Two equal rooms joined by one door

The hard box 0 < x < 12, 0 < y < 7 has a thin hard wall at x = 6, open for 1 < y < 5. Bound the lowest levels of the continuum −∇².

Bounds, including those on the lowest level's shift, are rounded outwards (lower ones down, upper ones up). Gaps and the shift come from the printed numbers.

Without the wall, the first levels are 193π²/7056 = 0.2700 and 85π²/1764 = 0.475576. With the door shut, the first is 85π²/1764 = 0.475576. At energy E, the mode sin qy with q = mπ/7 has κ = √(q² − E), and with unit value at the wall and zero at both ends, its slope drops there by D = 2κ coth 6κ.

Weinstein's method lowers the levels by relaxing ψ = 0 on the wall to the single condition ∫gψ dy = 0. Take g = 1 on (0, 0.75), 9 on (0.75, 1), 12 on (5, 5.25) and 2 on (5.25, 7), so that G = ∫g sin qy dy = [1 + 8 cos(3q/4) − 9 cos(q) + 12 cos(5q) − 10 cos(21q/4) − 2 cos(7q)]/q. At E = 0.335:

m | κ | D | G | G²/D ≤
1 | 0.36549i | −0.5242 | 4.5266 | −39.08
2 | 0.6861 | 1.373 | −3.372 | 8.29
3 | 1.2156 | 2.431 | 6.680 | 18.36
4 | 1.6993 | 3.399 | 1.098 | 0.36
5 | 2.168 | 4.336 | 1.477 | 0.51
6 | 2.630 | 5.260 | 4.129 | 3.25
7 | 3.088 | 6.176 | 0.450 | 0.04
8 | 3.5434 | 7.087 | −0.729 | 0.08
9 | 3.9975 | 7.995 | 2.576 | 0.83
10 | 4.4505 | 8.901 | −3.923 | 1.73

The later terms add at most 4.98, for a total of at most −0.65. A negative total means that the constraint removes the one level below E, so λ₁ ≥ 0.335. From above, let ψ solve −∇²ψ = Eψ in each room. Across the door it is piecewise linear, with 0 at the ends and 3 at 1.5, 6 at 3 and 4 at 4.5. Its transform is F = [−6 sin(q) + 4 sin(3q/2) + 10/3 sin(3q) + 20/3 sin(9q/2) − 8 sin(5q)]/q². At E = 0.347:

m | κ | D | F | F²D ≤
1 | 0.38155i | −0.6673 | 14.359 | −137.5
2 | 0.6773 | 1.355 | 4.024 | 22.0
3 | 1.2107 | 2.421 | −5.410 | 70.9
4 | 1.696 | 3.392 | −1.146 | 4.5
5 | 2.1653 | 4.331 | −0.098 | 0.1
6 | 2.6276 | 5.255 | −1.604 | 13.6
7 | 3.086 | 6.172 | 0.270 | 0.5
8 | 3.5417 | 7.083 | −0.032 | 0.1
9 | 3.996 | 7.992 | −0.588 | 2.8
10 | 4.449 | 8.898 | 1.001 | 9.0

The later terms add at most 11.5, for a total of at most −2.5. This has the sign of ∫|∇ψ|² − Eψ², so λ₁ ≤ 0.347. With several functions of each kind the sums become matrices, whose negative eigenvalues count the levels. The first row below starts afresh, with a constant g on each piece of wall and a single hat function in each door, and later rows subdivide these, most finely near the wall's tips. Levels that the first row already fixes to within 0.05% are left out.

functions g, ψ | λ₁ | λ₃ | λ₄ | λ₅ | λ₁'s gap/shift | time
2, 1 | 0.320 to 0.366 | 0.857 to 0.912 | 1.013 to 1.080 | 1.079 to 1.092 | 34% | 0.1 s
7, 5 | 0.3371 to 0.3437 | 0.8730 to 0.8824 | 1.038 to 1.049 | 1.079 to 1.080 | 4.9% | 0.2 s
13, 11 | 0.3391 to 0.3407 | 0.8755 to 0.8777 | 1.040 to 1.043 | 1.079 to 1.080 | 1.2% | 0.2 s
27, 21 | 0.33972 to 0.33988 | 0.8762 to 0.8765 | 1.041 to 1.042 | 1.079 to 1.080 | 0.12% | 0.4 s

The shift of λ₁ from the shut room is 0.1356 to 0.1359, and the table divides by the first. This shift is also the splitting from the lowest odd state, since that ignores the door.